The one-dimensional soft-Coulomb model of H₂

Two electrons on a continuous line repel by w(r) = 1/√(r² + 0.5625), in atomic units. Fixed nuclei of charges 1 and 1 at x = −0.75 and 0.75 attract each with v(x) = −1/√((x + 0.75)² + 0.5625) − 1/√((x − 0.75)² + 0.5625). E is the lowest singlet, and E′ the lowest triplet. Nuclear repulsion is not included.

Bounds, including those on v and orbital energies, are rounded outwards (lower ones down, upper ones up). Gaps come from the printed numbers.

Cutting the line at ±10 with Neumann conditions can only lower E, and v ≥ −0.201 outside. With one or two electrons out there, their repulsion dropped and the rest bounded as below, the energy is at least −1.634 − 0.201 = −1.835 or −2 × 0.201 = −0.402. So a lower bound for |x| < 10 holds on the whole line, up to −1.835.

At the nuclei, v(0.75) = −1/√2.8125 − 4/3 = −1.930. Inside the cuts, orbitals 1 to 7 have energies of at least −1.634, −0.994, −0.536, −0.353, −0.249, −0.190, −0.096. Dropping w gives E ≥ −2 × 1.634 = −3.268.

A preliminary trial state gives E ≤ −2.45. Bazley's inequality w ≥ P[P(w + c)⁻¹P]⁻¹P − c holds for any projection P and shift c > 0. If P keeps the orbital products with energy under the cutoff −2.45 + c, all others stay at or above −2.45, and a finite matrix gives the bound. For the orbitals (1,1) alone, ⟨w⟩ ≈ 0.887 would become 1/1.013 − 0.2 ≈ 0.787 at c = 0.2. The cutoff −2.25 keeps (1,1) and (1,2), where 1/(w + 0.2) ≈ [[1.013, 0], [0, 1.069]]. From unrounded entries and orbital energies, H becomes [[−2.4794, 0], [0, −1.8911]], which gives −2.480. The best trial state's main configurations in the first eight orbitals have these uncertified weights.
orbitals | energy | in that matrix's lowest state | in the best trial state (hard-wall orbitals)
(1,1) | −2 × 1.634 = −3.268 | 1.0000 | 0.9323
(1,3) | −1.634 − 0.536 = −2.170 | left out | 0.0345
(2,2) | −2 × 0.994 = −1.988 | left out | 0.0266
(1,5) | −1.634 − 0.249 = −1.883 | left out | 0.0025
(1,7) | −1.634 − 0.096 = −1.730 | left out | 0.0012
(2,4) | −0.994 − 0.353 = −1.347 | left out | 0.0008
all others | – | under 0.0005 | 0.0021

Rayleigh–Ritz with walls at ±10 gives upper bounds, and gaps are relative to w's effect, 0.817.
c | cutoff | Neumann states | lower | upper | gap | time
0.2 | −2.25 | 2 | −2.480 | −2.379 | 12% | 20 ms
0.7 | −1.75 | 7 | −2.458 | −2.443 | 1.8% | 30 ms
1.5 | −0.95 | 19 | −2.4531 | −2.4481 | 0.61% | 30 ms
3 | 0.55 | 70 | −2.4517 | −2.4504 | 0.16% | 40 ms
10 | 7.55 | 305 | −2.451270 | −2.451229 | 0.0050% | 0.11 s
30 | 27.55 | 961 | −2.4512618 | −2.4512599 | 0.00023% | 1.2 s
So −2.4512618 ≤ E ≤ −2.4512599. Removing one electron leaves H₂⁺ in [−1.63330, −1.63329], costing 0.8179599 to 0.8179718.

The same method encloses the other state.
state | bound without w (inside the cuts) | main orbitals and weight | lower | upper | minus E
lowest triplet | −2.628 | (1,2), 96% | −2.1396381 | −2.1396344 | [0.3116218, 0.3116274]

Moving the two nuclei gives:
distance | nuclear repulsion | that plus E | E′ − E
0.5 | w(0.5) = 1.1094 | [−1.69447, −1.69446] | [0.54967, 0.54971]
1 | w(1) = 0.8000 | [−1.84238, −1.84237] | [0.44234, 0.44237]
1.5 | w(1.5) = 0.59628479 | [−1.8549771, −1.8549751] | [0.3116218, 0.3116274]
2 | w(2) = 0.4682 | [−1.81063, −1.81062] | [0.19350, 0.19354]
3 | w(3) = 0.3234 | [−1.72818, −1.72816] | [0.05213, 0.05216]
So along this path the total has a local minimum between 1 and 2.